Free energy of the spin-½ XY antiferromagnet on the edge-decorated triangular lattice at T = 4

The infinite edge-decorated triangular lattice has sites A, B, C and D in each cell (x,y). The bonds are A–B, A–B(−1,0), B–C, B–C(1,−1), B–D, B–D(0,−1) and their translates, where a bare letter means cell 0. Each site has Pauli matrices X, Y, Z, and H is the sum of XᵢXⱼ + YᵢYⱼ over bonds. Bound f = −T ln tr e^(−H/T) per site.

Bounds are rounded outwards (lower ones down, upper ones up). Gaps and their scale Δ come from the printed numbers, and Δ is rounded up.

Cover the lattice with copies of a tile of N sites. The product of their Gibbs states gives Nf ≤ −T ln tr e^(−H_tile/T) + ⟨cut bonds⟩ (Gibbs–Bogoliubov). For a lower bound, put bonds related by H's symmetries in one class, and divide each coupling in the tile by the share of its class that the tiles keep. H is then the mean of that tiling's symmetric images, and as f is concave in H, Nf is at least the scaled tile's free energy.

The tile 1 = A, 2 = B, 3 = C, 4 = D has these levels, with Sᶻ = ΣZᵢ/2.
Sᶻ = 0: on ↑↑↓↓, ↑↓↑↓, ↑↓↓↑, ↓↑↑↓, ↓↑↓↑, ↓↓↑↑, [0, 2, 2, 0, 0, 0; 2, 0, 0, 2, 0, 0; 2, 0, 0, 0, 2, 0; 0, 2, 0, 0, 0, 2; 0, 0, 2, 0, 0, 2; 0, 0, 0, 2, 2, 0] gives −4, −2 (×2), 2 (×2), 4
Sᶻ = ±1: on ↑↑↑↓, ↑↑↓↑, ↑↓↑↑, ↓↑↑↑, [0, 0, 2, 0; 0, 0, 2, 0; 2, 2, 0, 2; 0, 0, 2, 0] gives −2√3, 0 (×2), 2√3
Sᶻ = ±2: 0
The trace is e^(1) + 2e^(0.866) + 2e^(1/2) + 6 + 2e^(−1/2) + 2e^(−0.866) + e^(−1) ≈ 19.193, and the cut bonds average zero, so f ≤ −2.9545. Scaling 1–2, 2–3, 2–4 by 2 makes the trace e^(2) + 2e^(1.732) + 2e^(1) + 6 + 2e^(−1) + 2e^(−1.73) + e^(−2) ≈ 31.355, so f ≥ −3.4454.

These are the bounds from the most compact tiles found, with times that leave out that search.
N | bonds kept | f ≥ | f ≤ | time
4 | 3 of 6 | −3.4454 | −2.9545 | 0.02 s
8 | 7 of 12 | −3.3533 | −2.9831 | 0.04 s
12 | 12 of 18 | −3.2825 | −3.0109 | 3 s

Now order the sites by y, then x, then letter. Give each a shield, a few earlier sites, and let h be its bonds to earlier sites. By strong subadditivity, f is at least the mean over sites of ⟨h⟩ − T[S(site and shield) − S(shield)]. Each term alone is at least −T ln λmax(R), where R is e^(−h/T) traced over the site.
A has the earlier neighbour B(−1,0), and R = 2.128. Its shield then grows by C(1,−1), D(0,−1), D(−1,0), C(2,−1).
B has the earlier neighbours A, C(1,−1), D(0,−1), and R has eigenvalues 2.128 (×4), 2.399 (×2), 2.942 (×2). Its shield then grows by D(−1,0), C(2,−1).
C has the earlier neighbour B, and R = 2.128. Its shield then grows by D(−1,0), C(−1,0), D(−2,0), C(2,−1).
D has the earlier neighbour B, and R = 2.128. Its shield then grows by C, D(−1,0), C(2,−1), D(1,−1).
So −ln(2.128 × 2.942 × 2.128 × 2.128) gives f ≥ −3.35. The Markov entropy decomposition instead minimizes that mean over density matrices that agree wherever their images under H's symmetries overlap, with shields grown to k sites. Its gap to the best tiling's f ≤ −3.0109 is given relative to Δ = 0.367, the most that the best lower bound lets f lie below −T ln 2.
k | unknown averages | f ≥ | gap/Δ | time
1 | 14 | −3.2505 | 65% | 0.2 s
2 | 18 | −3.1565 | 40% | 0.2 s
3 | 53 | −3.1492 | 38% | 0.3 s
4 | 204 | −3.1414 | 36% | 0.8 s
5 | 940 | −3.1387 | 35% | 6 s

These are some uncertified averages in the density matrices that attain those bounds, with a dash where none of them holds the sites.
average | k = 1 | k = 2 | k = 5
⟨XX⟩ on A, B | −0.308 | −0.258 | −0.239
⟨XX⟩ on A, C(1,−1) | 0.557 | 0.147 | 0.060
⟨XX⟩ on B(−1,0), C(1,−1) | – | −0.409 | −0.027
⟨XX⟩ on A, D(0,−1) | 0.557 | 0.120 | 0.061
⟨XX⟩ on B, D(−1,0) | – | −0.341 | −0.040

With translations as the only lattice symmetry, k = 4 gives −3.1494. For comparison, the high-temperature series −T ln 2 − (3/2)T⁻¹ + (7/4)T⁻³ is no bound. It is set beside the bounds on f here.
T | k = 4 ≥ | tiles ≤ | series
16 | −11.185 | −11.152 | −11.184
8 | −5.732 | −5.668 | −5.729
4 | −3.142 | −3.010 | −3.120
2 | −2.090 | −1.813 | −1.918
1 | −1.838 | −1.358 | −0.443